The mixture A₂₀B₅ in a three-dimensional trap, with Gaussian forces

20 bosons A of mass 2 and five bosons B of mass 1 move in ℝ³, each with p²/2m + ½mx² (ħ = ω = 1). A pair at distance r has V = 0.4 exp(−r²) for AA, V = −0.4 exp(−r²) for AB and V = 0.2 exp(−r²) for BB. E is the ground-state energy.

Bounds, including those on the pairs' levels, are rounded outwards (lower ones down, upper ones up). The gap and percentages come from the printed numbers.

The total mass is 40 + 5 = 45. Post's identity makes H − 3/2 a sum of pair terms ½wp² + ½kr² + V, with k = mm′/45 and w = (m + m′)²/(45mm′). Bazley's projection certifies their levels.
pair | number | k | w | √(wk) | first order | level ≥
AA | 190 | 4/45 | 4/45 | 0.08889 | 0.1333 + 0.1414 | 0.2299
AB | 100 | 2/45 | 1/10 | 0.06667 | 0.1000 − 0.1012 | −0.0557
BB | 10 | 1/45 | 4/45 | 0.04444 | 0.0667 + 0.0385 | 0.0928
So E ≥ 1.5 + 190 × 0.2299 − 100 × 0.0557 + 10 × 0.0928 = 40.5390.

The internal kinetic energy of A₂₀ and B₅ can be reshared, since any normalized mix of pᵢ − P/N, pⱼ − P′/N′ and two species' relative momentum is conjugate to r, with P and P′ their total momenta. A share s from N bosons of total mass M gives like pairs w = 4s/M, and n unlike pairs √w = Σ√(s(N − 1)²/Mn) + √((M + M′)²/45MM′n). A gives 0.463 (was 8/9) to AA and 0.537 (was 1/9) to AB; B gives 0.983 (was 8/9) to AB and 0.017 (was 1/9) to BB (0.38 s to optimize).
pair | w, rounded down | √(wk) | first order | level ≥
AA | 0.463 × 1/10 ≥ 0.046300 | 0.06415 | 0.0962 + 0.1771 | 0.2056
AB | [√(0.537 × 361/4000) + √(0.983 × 4/125) + √(9/4000)]² ≥ 0.19797 | 0.09380 | 0.1407 − 0.0729 | 0.0349
BB | 0.017 × 4/5 ≥ 0.013600 | 0.01738 | 0.0261 + 0.0841 | 0.0631
Now E ≥ 1.5 + 190 × 0.2056 + 100 × 0.0349 + 10 × 0.0631 = 44.6850.

From above take exp(−½Σar²), with a = 0.046 for AA, 0.079 for AB and 0.0096 for BB. A pair has ⟨r²⟩ = (3/2)R and ⟨exp(−r²)⟩ = (1 + R)^(−3/2), where R is its resistance in a network of conductances a. Modes within A have stiffness 20 × 0.046 + 5 × 0.079 = 1.315 and within B have stiffness 20 × 0.079 + 5 × 0.0096 = 1.628. Energies are rounded up.
pair | R | (3/4)a(1/m + 1/m′) | (3/4)kR | ⟨V⟩ | all such pairs
AA | 2/1.315 ≈ 1.521 | 0.0345 | 0.1014 | 0.1000 | 44.8210
AB | (19/20)/1.315 + (4/5)/1.628 + 1/7.900 ≈ 1.340 | 0.0889 | 0.0447 | −0.1117 | 2.1900
BB | 2/1.628 ≈ 1.2285 | 0.0144 | 0.0205 | 0.0602 | 0.9510
With the centre of mass, E ≤ 49.4620.

So 44.6850 ≤ E ≤ 49.4620. The gap 4.7770 is 16% of the trial state's Σ|⟨V⟩| = 30.8, and resharing closed 46% of Post's. Gaussians of the unrounded widths overshoot the reshared levels by totals of 3.5400 for AA, 0.8870 for AB and 0.2590 for BB, leaving 0.0910 for the trial state's extra kinetic energy and rounding. Repulsion wins, as E is above the free 37.5.

Changing only AB gives:
V for AB | A's share to AB | Post | reshared | upper
0.4 exp(−r²) | 0.13 | 62.189 | 62.189 | 65.942
−0.2 exp(−r²) | 0.38 | 49.619 | 51.149 | 54.662
−0.8 exp(−r²) | 0.744 | 17.409 | 28.654 | 36.716